Delsarte–Yudin bounds for 88 axes on ℝP⁷ with the Gaussian core exp(−8r²)

N = 88 undirected axes in ℝ⁸ act as classical particles. Two at an angle θ have the distance r = sin θ. The energy E sums exp(−8r²) over all 3828 pairs, and E₀ is its minimum.

Bounds are rounded outwards (lower ones down, upper ones up). Gaps come from the printed bounds.

With t = cos²θ, a pair has f(t) = exp(8t − 8). The zonal polynomials of ℝP⁷ are P₁ = (8t − 1)/7, P₂ = (40t² − 20t + 1)/21, P₃ = (896t³ − 840t² + 180t − 5)/231, P₄ = (3840t⁴ − 5376t³ + 2240t² − 280t + 5)/429, … By the addition theorem, each structure factor S_k = 1 + (1/44) Σ_pairs P_k(t) is a sum of squares. For h = Σ c_k P_k,
E = 3872 c₀ − 44 h(1) + Σ_pairs (f − h) + 44 Σ_(k≥1) c_k S_k,
so E₀ ≥ 3872 c₀ − 44 h(1) if h ≤ f and c₁, c₂, … ≥ 0.

Where should h touch f? The uniform moments are ⟨t^j⟩ = 1/8, 3/80, 1/64, … If S₁ to S_m vanished, a particle's 87 partners would have Σ t^j = 88⟨t^j⟩ − 1 = 10, 23/10, 3/8, … up to j = m. Rule m, the Gauss or Radau quadrature for these sums, puts w partners at each root t of a polynomial. As f's derivatives are nonnegative, its Hermite interpolant there is an h ≤ f. Each has c_k ≥ 0, and proves E₀ ≥ 44 Σ w f. The last column is the rule's own 1 + Σ w P_(m+1)(t), which no real configuration can make negative. All entries are calculated from the unrounded t and w.
m | polynomial | t (w) | f(t) | lower bound | S_(m+1)
1 | 87t − 10 | 0.115 (87) | 0.0008414 | 3.22 | −2.2
2 | t(100t − 23) | 0 (43.52), 0.230 (43.48) | 0.0003355, 0.002112 | 4.683 | 0.60
At m = 3, 260t² − 25t − 4 has a root outside (0, 1). Rule 2 has S₄ = 2.0, S₅ = 0.25, S₆ = 1.3, S₇ = 0.97, S₈ = 0.95, and nothing negative up to k = 14, so by duality those degrees add nothing.

For an explicit h of degree 2, round the nodes to 0, 0.23, 0.23 (doubled where h is tangent). Calculated unrounded and shown to 6 decimals, f's divided differences are
order 0: 0.000335, 0.002112, 0.002112
order 1: 0.007725, 0.016898
order 2: 0.039882
h = 0.000335 + 0.007725t + 0.039882t(t − 0.23)
= 0.000335 − 0.001448t + 0.039882t²
= 0.00165 + 0.016182 P₁ + 0.020938 P₂.
Here f − h = t(t − 0.23)² f⁽³⁾(ξ)/6 ≥ 0, h(1) = 0.03877 and E₀ ≥ 4.68.

The best of 1000 numerical descents has, numerically, 8 kinds of site, with t from 0 to 0.323. Its verified energy gives 4.683 ≤ E₀ ≤ 4.804. Relative to the upper bound, the gap is 33% at degree 1 and 2.5% at 2.

Of the remaining gap of 0.121, Σ (f − h) supplies 60.6% (all shares are uncertified, and from unrounded values). Here the trial's pairs are assigned to the relaxed optimum's nearest shell in t:
r | partners, relaxed | partners, trial | share of gap
0.877 | 43.5 | 43.43 | 51.6%
1.000 | 43.5 | 43.57 | 9.0%
The S_k supply 39.4%. Forbidding P_k at degree 2 adds the last column to the relative gap. A 0 means zero within the solvers' tolerance.
k | c_k | relaxed S_k | trial S_k | share of gap | loss
1 | 0.0162 | 0 | 0.0014 | 0.9% | 71%
2 | 0.0209 | 0 | 0.050 | 38.5% | 30%

No slack term can exceed the gap, so a ground state has every r ≥ 0.49 (by interval bounds on the last f − h; the trial's least is 0.823) and S₁ ≤ 0.121/(44c₁) ≤ 0.17.